Bazley's bounds for two electrons on a 4-sphere

Two electrons on the surface of a 4-sphere in ℝ⁵ have H = −½(∇₁² + ∇₂²) + V, with V = 2/r along the chord r, for unit radius. For a radius of 2 bohr the energy is E/4 hartree. E is the lowest level of symmetry ¹Fᵉ, whose states are functions of r times (ζ₁z₂ − ζ₂z₁)(ζ₁² − ζ₂²), with ζ = x + iy.

Bounds are rounded outwards (lower ones down, upper ones up). Gaps and other percentages come from the printed numbers.

Write the state as f(r) times the free state with orbital momenta 1 and 3. On f, H = 11 + K + V, and means ⟨…⟩ have the weight r⁷(4 − r²)³ on [0, 2]. Here Krᵏ = ¼k(k + 14) rᵏ − k(k + 6) rᵏ⁻², so Kr² = −16 + 8r² and Kr⁴ = −40r² + 18r⁴. ⟨Krᵏ⟩ = 0 and ⟨r⟩ = 1792/1287 give ⟨r⁻¹⟩ = 320/429, ⟨r²⟩ = 2, ⟨r³⟩ = 7168/2431, ⟨r⁴⟩ = 40/9, ⟨r⁵⟩ = 28672/4199, ⟨r⁶⟩ = 32/3, ⟨r⁷⟩ = 16384/969, ⟨r⁸⟩ = 896/33 and ⟨r⁹⟩ = 327680/7429.

K has eigenfunctions f₀ = 1, f₁ = 1 − (1/2)r² and f₂ = 1 − (9/8)r² + (9/32)r⁴, at 0, 8 and 18, and ⟨f₁²⟩ = ⟨1 − r² + (1/4)r⁴⟩ = 1 − 2 + 10/9 = 1/9 and ⟨f₂²⟩ = ⟨1 − (9/4)r² + (117/64)r⁴ − (81/128)r⁶ + (81/1024)r⁸⟩ = 1 − 9/2 + 65/8 − 27/4 + 189/88 = 1/44. If P projects on the first n, Schwarz's inequality gives Bazley's V ≥ P(PV⁻¹P)⁻¹P. K plus this smaller operator is an n × n matrix with all other levels untouched, so its levels are lower bounds. V⁻¹ = r/2 needs
⟨f₀|r|f₀⟩ = ⟨r⟩ = 1792/1287
⟨f₀|r|f₁⟩ = ⟨r − (1/2)r³⟩ = 1792/1287 − 3584/2431 = −1792/21879
⟨f₁|r|f₁⟩ = ⟨r − r³ + (1/4)r⁵⟩ = 1792/1287 − 7168/2431 + 7168/4199 = 62720/415701
⟨f₀|r|f₂⟩ = ⟨r − (9/8)r³ + (9/32)r⁵⟩ = 1792/1287 − 8064/2431 + 8064/4199 = −1792/415701
⟨f₁|r|f₂⟩ = ⟨r − (13/8)r³ + (27/32)r⁵ − (9/64)r⁷⟩ = 1792/1287 − 896/187 + 24192/4199 − 768/323 = −6400/415701
⟨f₂|r|f₂⟩ = ⟨r − (9/4)r³ + (117/64)r⁵ − (81/128)r⁷ + (81/1024)r⁹⟩ = 1792/1287 − 16128/2431 + 4032/323 − 3456/323 + 25920/7429 = 290560/9561123.
Normalized, V⁻¹ ≈ [[0.6962, −0.1229, −0.01430], [−0.1229, 0.6789, −0.1532], [−0.01430, −0.1532, 0.6686]], which is inverted before rounding.
n = 1 gives the level 2/(1792/1287) ≈ 1.436 < 8, so E − 11 ≥ 1.436.
For n = 2, inverting and adding K gives [[1.4838, 0.2685], [0.2685, 9.5214]], with lowest eigenvalue 5.5026 − √(4.0188² + 0.2685²) ≈ 1.475 < 18, so E − 11 ≥ 1.474.
For n = 3, inverting and adding K gives [[1.490, 0.292, 0.099], [0.292, 9.610, 0.375], [0.099, 0.375, 19.584]], with lowest eigenvalue 1.479 < 30, so E − 11 ≥ 1.479.

From above, ⟨1/r − (1/2)r⟩ = 320/429 − 896/1287 = 64/1287 and ⟨1/r − r + (1/4)r³⟩ = 320/429 − 1792/1287 + 1792/2431 = 1984/21879 give the Ritz matrix [[1.492, 0.298], [0.298, 9.632]], with lowest eigenvalue 5.562 − √(4.07² + 0.298²) ≈ 1.481. Here are the bounds on E − 11, with gaps relative to V's shift of this level, about 1.48.
n | lower | upper | gap
1 | 1.436 | 1.492 | 3.8%
2 | 1.4748 | 1.4810 | 0.42%
4 | 1.47989 | 1.48030 | 0.028%
8 | 1.480256 | 1.480272 | 0.0011%
16 | 1.48027031 | 1.48027061 | 2.0×10⁻⁵%
32 | 1.4802705954 | 1.4802705995 | 2.8×10⁻⁷%
The last step divides the gap by (2.0×10⁻⁵)/(2.8×10⁻⁷) ≈ 71 ≈ 2^6.1, and 98% of the rest is the lower bound's, measured from the middle of the final enclosure. Even functions miss the cusp f′(0)/f(0) = 2/7. Inner projections and Rayleigh–Ritz on 6 powers of r, odd ones included (20 ms), give 1.48027059939 ≤ E − 11 ≤ 1.48027059947. Altogether 12.48027059939 ≤ E ≤ 12.48027059947.